P–H stretches of methylphosphine with 2 quanta

In methylphosphine (SMILES CP), take 2 P–H bonds that share their P atom, namely those of the PH₂ group, and no other motion. With Δrᵢ a bond's extension and Morse parameters a = 1.63 Å⁻¹, let xᵢ = aᵢΔrᵢ ∈ ℝ, pᵢ = −i∂/∂xᵢ and yᵢ = 1 − exp(−xᵢ). Masses, angles and B3LYP/def2-SVP force constants, rounded, give in cm⁻¹

H = 45.9(p₁² + p₂²) − 0.15p₁p₂ + 30600(y₁² + y₂²) − 90y₁y₂.

With eigenvalues E₀ ≤ E₁ ≤ … counted by multiplicity, enclose the cluster E₃ to E₅, in which the bonds share 2 quanta. All claims are about this model, not about experiment.

Bounds, including derived ones and the highest Ritz value, are rounded outwards (lower ones down, upper ones up), and the fraction paid for each cross term is rounded up. Percentages come from the printed numbers.

Uncoupled, the Morse levels are 2370.266(v + ½) − 45.9(v + ½)². In products of those states the cluster's diagonal energies are 6812.3 for |20⟩, |02⟩; 6903.9 for |11⟩. Moving one quantum gives elements such as ⟨20|H|11⟩ = −4.8; for harmonic bonds 1 and 2 with a single quantum it would be −0.075·25.82 − 45/25.82 = −3.7, where 25.82 is √(30600/45.9). The eigenvalues of this block are the usual local-mode estimate, and are not bounds.

To count levels, pay for each cross term out of its two squares (2|ab| ≤ a² + b²). That leaves 0.998 of the pᵢ² terms and 0.998 of the yᵢ² terms, so H is at least a sum of Morse oscillators with levels 2365.525(v + ½) − 45.8082(v + ½)². It gives E₃ ≥ 6798.8, which is 12.9 too low. But it has just 6 states with at most 2 quanta, and the lowest of the others, |03⟩, proves E₆ ≥ 8889.4.

That is 1985 above the highest Ritz value in those 6 products, 6904.44, so Temple's inequality, with that Ritz vector's variance, gives E₅ ≥ 6904.43. For the other levels it would divide by spacings inside the cluster. Lehmann's method needs only the outer gap: if (H − λ)(H − 8889.4) is negative on a j-dimensional space, then E_(6−j) > λ. The table gives the distance between Lehmann's and Ritz's bounds before rounding (but with their floating-point margins), for three levels and for the widest in the cluster, which is also given relative to the cluster's spread of 92.8.

quanta in the basis | functions | E₀ | E₃ | E₅ | widest | widest/spread | time
≤ 2 | 6 | 4.8×10⁻⁷ | 0.00016 | 0.0025 | 0.0025 | 0.0027% | 20 ms
≤ 4 | 15 | 1.5×10⁻⁸ | 8.7×10⁻⁶ | 2.4×10⁻⁵ | 2.4×10⁻⁵ | 2.6×10⁻⁵% | 30 ms
≤ 6 | 28 | 1.6×10⁻⁸ | 1.2×10⁻⁷ | 4.1×10⁻⁷ | 4.1×10⁻⁷ | 4.4×10⁻⁷% | 30 ms
≤ 8 | 45 | 2.3×10⁻⁸ | 1.1×10⁻⁸ | 2.2×10⁻⁸ | 2.2×10⁻⁸ | 2.4×10⁻⁸% | 40 ms

The best enclosures are 2347.28200 ≤ E₀ ≤ 2347.28201 and the following. The last column is the Ritz state's weight on products with all quanta in one bond, uncertified.

level | enclosure | block's eigenvalue | which is | weight
E₃ | [6811.65561, 6811.65562] | 6811.655689 | too high | 0.99
E₄ | [6812.41091, 6812.41092] | 6812.41256 | too high | 1.00
E₅ | [6904.43093, 6904.43094] | 6904.43277 | too high | 0.01

The same calculation encloses the lower clusters. The lowest 2 levels of a cluster span [6.9311, 6.9312] with 1 quantum and [0.75529, 0.75531] with 2. So for these P–H bonds the span provably shrinks from 1 to 2 quanta.

Gaps and ratios use the printed bounds unless stated. Intermediate decimals and uncertified values are each rounded from full precision.